The one-dimensional exponential model of [Li–H–H]²⁺

Three electrons on a continuous line repel by w(r) = exp(−r/3), in atomic units. Fixed nuclei of charges 3, 1 and 1 at x = −2, 0 and 2 attract each with v(x) = −3 exp(−|x + 2|/3) − exp(−|x|/3) − exp(−|x − 2|/3). E is the lowest doublet, and E′ the second doublet. Nuclear repulsion is not included.

Bounds, including those on v, orbital energies and Onsager's cost, are rounded outwards (lower ones down, upper ones up). Gaps and the percentage recovered come from the printed numbers.

Cutting the line at ±11 with Neumann conditions can only lower E, and v ≥ −0.189 outside. With one, two or three electrons out there, their repulsion dropped and the rest bounded as below, the energy is at least −5.536 − 0.189 = −5.725, −3.130 − 2 × 0.189 = −3.508 or −3 × 0.189 = −0.567. So a lower bound for |x| < 11 holds on the whole line, up to −5.725.

At the nuclei, v(−2) = −3 − exp(−2/3) − exp(−4/3) = −3.777, v(0) = −3 exp(−2/3) − 1 − exp(−2/3) = −3.054 and v(2) = −3 exp(−4/3) − exp(−2/3) − 1 = −2.304. Inside the cuts, orbitals 1 to 4 have energies of at least −3.130, −2.495, −1.970, −1.564. Dropping w gives E ≥ −2 × 3.130 − 2.495 = −8.755.

Onsager: w is positive definite, so the three electrons with countercharges 1.5, 0.9 and 0.4 at −2, 0 and 2 have energy ≥ 0, self-terms included. In place of their repulsion, v becomes −1.5 exp(−|x + 2|/3) − 0.1 exp(−|x|/3) − 0.6 exp(−|x − 2|/3), at a cost of ½(3 + 1.5² + 0.9² + 0.4²)w(0) + 1.71w(2) + 0.6w(4) ≤ 4.147. The new levels inside the cuts give E ≥ −2 × 1.285 − 0.899 − 4.147 = −7.616, recovering 65% of w's effect (about 1.74).

A preliminary trial state gives E ≤ −7.01. Bazley's inequality w ≥ P[P(w + c)⁻¹P]⁻¹P − c holds for any projection P and shift c > 0. If P keeps the orbital products with energy under the cutoff −7.01 + 3c, all others stay at or above −7.01, and a finite matrix gives the bound. Projected singly, the pairs in the orbitals (1,1,2), even or odd under exchange, would trade means for harmonic means:
pair | number | ⟨w⟩ | 1/⟨1/(w + 0.15)⟩ − 0.15
(1,1) even | 1 | 0.746 | 0.711
(1,2) odd | 1.5 | 0.598 − 0.086 ≈ 0.512 | 0.478
(1,2) even | 0.5 | 0.598 + 0.086 ≈ 0.684 | 0.628
First order is about −8.755 + 0.746 + 1.5 × 0.512 + 0.5 × 0.684 ≈ −6.899. The cutoff −6.56 keeps 18 doublets and gives −7.024. The best trial state's main configurations in the first eight orbitals have these uncertified weights.
orbitals | energy | in that matrix's lowest state | in the best trial state
(1,1,2) | −2 × 3.130 − 2.495 = −8.755 | 0.8234 | 0.8212
(1,1,3) | −2 × 3.130 − 1.970 = −8.230 | 0.1007 | 0.1013
(1,1,4) | −2 × 3.130 − 1.564 = −7.824 | 0.0416 | 0.0419
(1,2,3) | −3.130 − 2.495 − 1.970 = −7.595 | 0.0295 | 0.0296
(1,2,4) | −3.130 − 2.495 − 1.564 = −7.189 | 0.0015 | 0.0018
(1,2,2) | −3.130 − 2 × 2.495 = −8.120 | 0.0017 | 0.0014
(2,2,3) | −2 × 2.495 − 1.970 = −6.960 | 0.0005 | 0.0006
all others | – | 0.0011 | 0.0022

Rayleigh–Ritz with walls at ±11 gives upper bounds, and gaps are relative to w's effect, 1.74.
c | cutoff | Neumann states | lower | upper | gap | time
0.15 | −6.56 | 18 | −7.024 | −7.013 | 0.63% | 30 ms
0.5 | −5.51 | 57 | −7.0177 | −7.0147 | 0.17% | 40 ms
1 | −4.01 | 199 | −7.0164 | −7.0152 | 0.069% | 60 ms
2 | −1.01 | 1074 | −7.01575 | −7.01544 | 0.018% | 0.57 s
With fewer states, Neumann cuts at ±4 give −7.078 inside but only −7.501 outside, and walls there give −6.955. Neumann cuts at ±6 give −7.017 inside and −6.533 outside, and walls there give −7.015. Altogether −7.01575 ≤ E ≤ −7.01544.

The same method encloses the other state.
state | bound without w (inside the cuts) | main orbitals and weight | lower | upper | minus E
second doublet | −8.230 | (1,1,3), 61% | −6.61783 | −6.61755 | [0.39761, 0.39820]

Moving the three nuclei gives:
spacings | nuclear repulsion | that plus E | E′ − E
1, 1 | 4w(1) + 3w(2) = 4.4064 | [−3.58698, −3.58630] | [0.50866, 0.50994]
1.5, 1.5 | 4w(1.5) + 3w(3) = 3.5298 | [−3.96374, −3.96316] | [0.45632, 0.45744]
2, 2 | 4w(2) + 3w(4) = 2.8444599 | [−4.17130, −4.17098] | [0.39761, 0.39820]
2.5, 2.5 | 4w(2.5) + 3w(5) = 2.3050 | [−4.29045, −4.28946] | [0.33646, 0.33846]
3.5, 3.5 | 4w(3.5) + 3w(7) = 1.5365 | [−4.4033, −4.4022] | [0.2281, 0.2303]
The total falls at each step outwards.